A lower bound from overlapping impurity models for a 12-site piece of the triangular lattice in the Hubbard model

The sites, with one orbital each, lie on a triangular grid:

 1   2       3   4
   5   6   7   8   9  10
                11  12

The 19 nearest-neighbour bonds are 1–2, 3–4, 5–6–7–8–9–10, 11–12, 1–5, 2–5, 2–6, 3–7, 3–8, 4–8, 4–9, 8–11, 9–11, 9–12 and 10–12. The Hamiltonian is H = −t Σ hᵢⱼ + U Σ nᵢ↑nᵢ↓, where hᵢⱼ = Σσ (c†ᵢσ cⱼσ + h.c.) hops along a bond. Here t = 1 and U = 4, so energies are in units of t.

We bound E₀, the lowest energy of this finite lattice model with 12 electrons, by writing H as small impurity models plus free electrons.

Bounds are rounded outwards (lower ones down, upper ones up). Gaps and their percentages come from the printed numbers.

The one-electron levels are −3.571, −2.652, −1.960, −0.592, −0.201, 0.271, 0.817, 1, 1.243, 1.708, 1.842 and 2.095, so 12 free electrons close a shell below a gap of 0.546. The best determinant found, which breaks spin symmetry with |n↑ − n↓| up to 0.81, gives −6.782 and a Lanczos vector of spin 0 over 853,776 determinants gives E₀ ≤ −8.075. The difference, 1.293, serves as the correlation energy.

Let P be the spin-summed density matrix of free electrons at a temperature τ. For τ = 1, the best of seven tried for single sites, the chemical potential is 0.21 and the occupations, each rounded from its full value, are 1.96, 1.89, 1.79, 1.38, 1.20, 0.97, 0.70, 0.62, 0.52, 0.37, 0.33 and 0.26. In P, site i is tied to just one other orbital, its bath fᵢ ∝ Σ Pᵢⱼcⱼ over j ≠ i. Since 4n↑n↓ = 2(n − 1)² + 2(n − 1), we take from H, for each site, the two-orbital piece 2(nᵢ − 1)² − vΣσ(c†ᵢσfᵢσ + h.c.) + a(nᵢ − 1) + b(Σσ f†ᵢσfᵢσ − 1), with fᵢ normalized. What remains has no interaction, and the lowest energies of all the parts add up to a lower bound, although the fᵢ overlap. A piece's lowest energy is taken over all electron numbers. Below, fᵢ is row i of 100P, rounded and without its smallest entries, for the first of the equivalent sites; v, a and b are tuned; and the slack is the piece's mean in the symmetry-averaged trial state less its bound.

sites | fᵢ ∝ | v | a | b | energy ≥ | slack
1 | 36c₂ + 36c₅ − 6c₆ − 4c₇ | 0.51 | −0.46 | −0.3 | −0.4320 | 0.165
2, 5 | 36c₁ + 35c₅ + 34c₆ − 2c₃ − 2c₇ | 0.65 | −0.28 | −0.46 | −0.6426 | 0.082
3 | 35c₇ + 34c₄ + 32c₈ − 7c₁₁ − 6c₉ − 4c₁₂ − 2c₂ − 2c₅ − 2c₆ − 2c₁₀ | 0.51 | −0.33 | −0.31 | −0.4337 | 0.171
4 | 34c₃ + 32c₉ + 31c₈ − 7c₇ − 7c₁₁ − 7c₁₂ − 4c₆ − 3c₁₀ | 0.56 | −0.43 | −0.35 | −0.5019 | 0.161
6 | 37c₇ + 34c₂ + 34c₅ − 6c₁ − 4c₄ − 2c₃ − 2c₈ | 0.62 | −0.53 | −0.4 | −0.5942 | 0.219
7 | 37c₆ + 35c₃ + 32c₈ − 7c₄ − 6c₉ − 4c₁ − 3c₁₁ − 2c₂ − 2c₅ − 2c₁₂ | 0.66 | −0.44 | −0.29 | −0.6577 | 0.190
8 | 32c₃ + 32c₇ + 32c₁₁ + 31c₄ + 28c₉ − 7c₁₀ − 6c₁₂ − 2c₆ | 0.87 | −0.31 | −0.74 | −1.0225 | 0.159
9 | 34c₁₀ + 32c₄ + 32c₁₂ + 30c₁₁ + 28c₈ − 6c₃ − 6c₇ | 0.83 | −0.26 | −0.7 | −0.9556 | 0.171
10 | 37c₁₂ + 34c₉ − 7c₈ − 7c₁₁ − 3c₄ − 2c₃ | 0.5 | −0.44 | −0.29 | −0.4165 | 0.143
11 | 34c₁₂ + 32c₈ + 30c₉ − 7c₃ − 7c₄ − 7c₁₀ − 3c₇ | 0.61 | −0.49 | −0.39 | −0.5782 | 0.163
12 | 37c₁₀ + 34c₁₁ + 32c₉ − 7c₄ − 6c₈ − 4c₃ − 2c₇ | 0.57 | −0.32 | −0.37 | −0.5179 | 0.142

The 12 pieces add up to at least −7.3954. H's one-body matrix less theirs has eigenvalues e = 0.0504, 0.5223, 0.6148, 0.6834, 0.6866, 0.6882, 0.6886, 0.6905, 0.9043, 1.2582, 1.2995 and 1.5431, and the remainder is Σ e(n − 1) over those orbitals. With 12 electrons Σ e(n − 1) is at least −3.139, so E₀ ≥ −3.139 − 7.3954 = −10.5344. The 12 pieces' slacks add up to 1.848, which is 75% of the 2.4594 between this and the upper bound. The pieces take so much hopping that the gap at the Fermi level shrinks from 0.546 to almost nothing in the remainder.

With P unrounded, τ sets how far the baths reach. A piece can also be a bond with its baths (orthogonalized to it and each other), any one-body terms and tuned shares of U. Each bound is found and verified in about 0.3 s for sites and 2.7 s for bonds, and gaps are shares of the correlation energy.

τ | neighbours' share of Σ Pᵢⱼ², i ≠ j | E₀ ≥ from 12 sites | gap | E₀ ≥ from 19 bonds | gap
0.1 | 77% | −12.042 | 307% | −9.803 | 134%
0.2 | 81% | −11.483 | 264% | −9.717 | 127%
0.3 | 85% | −11.129 | 236% | −9.641 | 121%
0.5 | 91% | −10.838 | 214% | −9.507 | 111%
0.7 | 95% | −10.659 | 200% | −9.381 | 101%
1 | 98% | −10.486 | 186% | −9.257 | 91%
2 | 99.7% | −10.600 | 195% | −9.266 | 92%

Without baths, the bounds and gaps are −16.676 (665%) for sites, −15.043 (539%) for bonds, −11.797 (288%) for triples and −9.720 (127%) for connected sets of four. At best, −9.257 ≤ E₀ ≤ −8.075. At other U, the best of those temperatures give:

U | best determinant | E₀ ≤ | τ | E₀ ≥ from sites | gap | τ | E₀ ≥ from bonds | gap
0.5 | −15.8277 | −15.8693 | 0.1 | −16.0027 | 321% | 0.1 | −15.9151 | 110%
1 | −14.260 | −14.430 | 0.1 | −14.953 | 308% | 0.1 | −14.584 | 91%
2 | −11.179 | −11.854 | 1 | −13.163 | 194% | 0.1 | −12.443 | 87%
8 | −3.666 | −4.648 | 2 | −7.465 | 287% | 2 | −5.758 | 113%